Band bottom of a rectangular array of quantum dots with plane group pg

A particle in the infinite continuum has H = −∇²/(4π²) + V. The cell is spanned by perpendicular vectors of lengths 1 and 0.8. With centres in fractional coordinates, V = −2 in discs of radius 0.16 centred at (0.05, 0.05) and (0.95, 0.55); V = −4 in discs of radius 0.12 centred at (1/2, 0.45) and (1/2, 0.95); and V = 0 elsewhere. Bound its least energy E₀.

Bounds are rounded outwards (lower ones down, upper ones up), and each term in a sum's upper bound is rounded up. Percentage widths come from the printed numbers.

The discs fill f = 2×π×0.16²/0.8 ≈ 0.20106 and 2×π×0.12²/0.8 ≈ 0.113097 of the cell. So ⟨V⟩ ≈ −0.85451, its variance is σ² ≈ 1.8836, and −4 ≤ E₀ ≤ −0.854. Wave vectors are listed in the reciprocal basis, so exp(2πi G·r) is periodic for integers G = (h, j), and |G|² = h² + 1.5625j². The ground state is periodic, and every wave but the constant has kinetic energy t = |G|² ≥ 1. Temple's bound fails, since 1 − 4 doesn't exceed ⟨V⟩. Capping all those t at 1 lowers H to 1 + V minus the projector on the constant. So E is a lower bound if 1 + V − E is positive, with harmonic mean at least 1. At E = −3.153 that mean is 1/(0.20106/2.153 + 0.113097/0.153 + 0.685843/4.153) ≈ 1.0023.

The Fourier coefficients are V(G) = Σ V f F S, where F = 2J₁(x)/x at x = 2π|G| × radius, and S is the mean of exp(−2πi G·r) over the centres. Let w sum |V(G)|² over a set of equivalent G, so that by Parseval the w total σ². Among the first shells, it vanishes for (0, 1). Off the constant, H ≥ t − 4, so by the Schur complement any E below −3 with Σ w/(t − 4 − E) ≤ ⟨V⟩ − E is a lower bound. Try E = −3.009, with F and w calculated from unrounded values:

G | count | t | x | F | S | w | w/(t − 0.991) ≤
(1, 0) | 2 | 1 | 1.01, 0.75 | 0.879, 0.931 | 0.951, −1 | 0.01440724 | 1.6009
(1, 1) | 4 | 2.5625 | 1.61, 1.21 | 0.709, 0.829 | −0.095 − 0.294i, 0 | 0.0311 | 0.0198
(2, 0) | 2 | 4 | 2.01, 1.51 | 0.573, 0.741 | 0.809, 1 | 0.5446 | 0.1810
(2, 1) | 4 | 5.5625 | 2.37, 1.78 | 0.444, 0.654 | −0.182 − 0.559i, 0 | 0.0440 | 0.0097
(0, 2) | 2 | 6.25 | 2.51, 1.88 | 0.393, 0.617 | 0.809 − 0.588i, 0.809 + 0.588i | 0.2602 | 0.0495
(1, 2) | 4 | 7.25 | 2.71, 2.03 | 0.325, 0.566 | 0.769 − 0.559i, −0.809 − 0.588i | 0.2454 | 0.0393
(3, 0) | 2 | 9 | 3.02, 2.26 | 0.221, 0.483 | 0.588, −1 | 0.0554 | 0.0070

The remaining 0.688, or 37% of σ², has t ≥ 10.25 and adds at most 0.0744. The total, 1.9816, is under ⟨V⟩ − E ≥ 2.1544, so E₀ ≥ −3.009, which beats −3.153.

Now keep all waves below t = Λ, and write [g] for a function's matrix in them. Schur's bound subtracts ([V²] − [V]²)/(Λ − 4 − E) from [V]. Capping the kinetic energy at Λ replaces [V] by [1/(Λ + V − E)]⁻¹ − Λ + E, since a positive g is at least [1/g]⁻¹. Either way, E is a lower bound if t plus that matrix has no eigenvalue below E.

waves | Λ | Ritz (upper) | Schur | capped | width/(⟨V⟩ − E₀) | time
1 | 1 | −0.85 | −3.67 | −3.16 | 520% | 7 ms
9 | 4 | −0.88 | −2.23 | −1.85 | 218% | 8 ms
23 | 10.25 | −1.21 | −1.45 | −1.39 | 41% | 9 ms
71 | 29 | −1.291 | −1.320 | −1.318 | 6.1% | 36 ms
199 | 80.6 | −1.2976 | −1.3031 | −1.3029 | 1.2% | 0.3 s
603 | 239 | −1.2988 | −1.3000 | −1.2999 | 0.25% | 3.8 s

So −1.2999 ≤ E₀ ≤ −1.2988. The table's percentages take ⟨V⟩ − E₀ as 0.44429. From 71 waves on, the width falls about as Λ^−1.5. The Ritz state has kinetic energy 0.65, and 6.7% and 45% of its weight in the two sets of discs, which fill 20% and 11%.

Second-order perturbation theory has Σw/t ≈ 0.0144 + 0.0121 + 0.1362 + 0.0079 + 0.0416 + 0.0338 + 0.0062, plus at most 0.0672. Its energy, in [−1.174, −1.106], is provably too high.

At other strengths:

V scaled by | ⟨V⟩ | capped, one wave | E₀ from 199 waves
−1 | 0.855 | 0.240 | [0.6363, 0.6383]
0.25 | −0.214 | −0.397 | [−0.2331, −0.2328]
1 | −0.855 | −3.153 | [−1.3029, −1.2976]
4 | −3.418 | −15.122 | [−10.562, −10.493]